Two-mode Rabi model with a Kerr term: fifth level of a sector

A doublet (σz = ±1, σ₊ = σ₋† = |↑⟩⟨↓|) couples to untruncated oscillators a and b. In units of a's quantum,
H = a†a + b†b + 1.5σz + 0.02a†²a² + 0.3(ab + a†b†)(σ₊ + σ₋).
Enclose the fifth-lowest eigenvalue E among the states that H connects to |0,0,↑⟩ (no quanta in a, none in b).

Bounds are rounded outwards (lower ones down, upper ones up). Gaps and percentage errors come from the printed numbers.

abσ₋ annihilates |0,0,↑⟩, and a†b†σ₋ and a†b†σ₊ alternately generate |0,0,↑⟩, |1,1,↓⟩, |2,2,↑⟩, |3,3,↓⟩, |4,4,↑⟩, …. In this chain d(n) = ⟨n|H|n⟩ and β(n) = ⟨n−1|H|n⟩², counting sites from 0.
|2j,2j,↑⟩: d(2j) = 2j + 2j + 1.5 + 0.02(2j)(2j−1) = 0.08j² + 3.96j + 1.5, β(2j) = 0.09(2j)².
|2j+1,2j+1,↓⟩: d(2j+1) = (2j+1) + (2j+1) − 1.5 + 0.02(2j+1)(2j) = 0.08j² + 4.04j + 0.5, β(2j+1) = 0.09(2j+1)².
Thus d = 1.5, 0.5, 5.54, 4.62, 9.74, 8.9, 14.1, 13.34, … and β = 0, 0.09, 0.36, 0.81, 1.44, 2.25, 3.24, 4.41, ….

For any weight q > 0, a link can lower the energy by at most qψ(n)² + (β/q)ψ(n−1)², by a completed square. So H ≥ diag R, with R(n) = d(n) − q(n) − β(n+1)/q(n+1) and q(0) = 0. For the tail, q(2j) = 0.625(2j) and q(2j+1) = 0.625(2j+1) give
R(2j) = 0.08j² + 3.96j + 1.5 − 0.625(2j) − 0.144(2j+1) = 0.08j² + 2.422j + 1.356,
R(2j+1) = 0.08j² + 4.04j + 0.5 − 0.625(2j+1) − 0.144(2j+2) = 0.08j² + 2.502j − 0.413.
Beyond site 9, R(n) ≥ R(11) = 14.097 ≥ x = 7.527, so there the pivots of H − x, eliminated inwards by p(n) = d(n) − x − β(n+1)/p(n+1), are at least q(n). From q(10) = 6.25, rounding down:
p(9): 10.413 − 9/6.25 → 8.973
p(8): 11.093 − 7.29/8.973 → 10.28
p(7): 5.813 − 5.76/10.28 → 5.252
p(6): 6.573 − 4.41/5.252 → 5.733
p(5): 1.373 − 3.24/5.733 → 0.807
p(4): 2.213 − 2.25/0.807 → −0.576
p(3): −2.907 + 1.44/0.576 → −0.407
p(2): −1.987 + 0.81/0.407 → 0.003
p(1): −7.027 − 0.36/0.003 → −127.027
p(0): −6.027 + 0.09/127.027 → −6.027
With four negative pivots, Sylvester's law of inertia allows at most four levels below x, so E ≥ 7.527.

Cutting the chain after site 9 can only raise each level (Ritz). At x = 7.529, rounding up:
p(9): 10.411 → 10.411
p(8): 11.091 − 7.29/10.411 → 10.391
p(7): 5.811 − 5.76/10.391 → 5.257
p(6): 6.571 − 4.41/5.257 → 5.733
p(5): 1.371 − 3.24/5.733 → 0.806
p(4): 2.211 − 2.25/0.806 → −0.58
p(3): −2.909 + 1.44/0.58 → −0.426
p(2): −1.989 + 0.81/0.426 → −0.087
p(1): −7.029 + 0.36/0.087 → −2.891
p(0): −6.029 + 0.09/2.891 → −5.997
Five are negative, so E < 7.529.

Likewise, with more digits and enough sites to converge, for levels 1 to 6:
level | uncoupled | lower | upper
1 | 0.5 | 0.3496 | 0.3497
2 | 1.5 | 1.5766 | 1.5767
3 | 4.62 | 3.8906 | 3.8907
4 | 5.54 | 6.0266 | 6.0267
5 | 8.9 | 7.5283 | 7.5284
6 | 9.74 | 10.5408 | 10.5409
Levels 1 and 2 stay at least 1.22 apart.

Levels 4 to 6 have the mean spacing D ≈ 2.26. Each row is a separate certificate, whose pivots keep more digits than the worked ones.
last site kept | lower (pivots) | upper (chain cut there) | gap/D | time
4 | 4.91 (tail) | 10.02 | 2.3 | 4 ms
5 | 7.30 | 7.93 | 0.28 | 4 ms
7 | 7.521 | 7.534 | 0.0058 | 4 ms
8 | 7.52799 | 7.52873 | 3.3e-4 | 4 ms
10 | 7.5283303 | 7.5283331 | 1.2e-6 | 4 ms
12 | 7.5283318671 | 7.5283318728 | 2.5e-9 | 4 ms
(tail): set by the least R further out.

The uncertified eigenvector's largest weights are 67.3% on |5,5,↓⟩, 19.5% on |4,4,↑⟩ and 6.6% on |6,6,↑⟩, with ⟨a†a⟩ ≈ 4.78, ⟨b†b⟩ ≈ 4.78 and ⟨σz⟩ ≈ −0.458. Second-order perturbation theory about site 5 gives 8.9 − 2.25/0.84 − 3.24/5.2 ≈ 5.598, which is too low by 85% of D.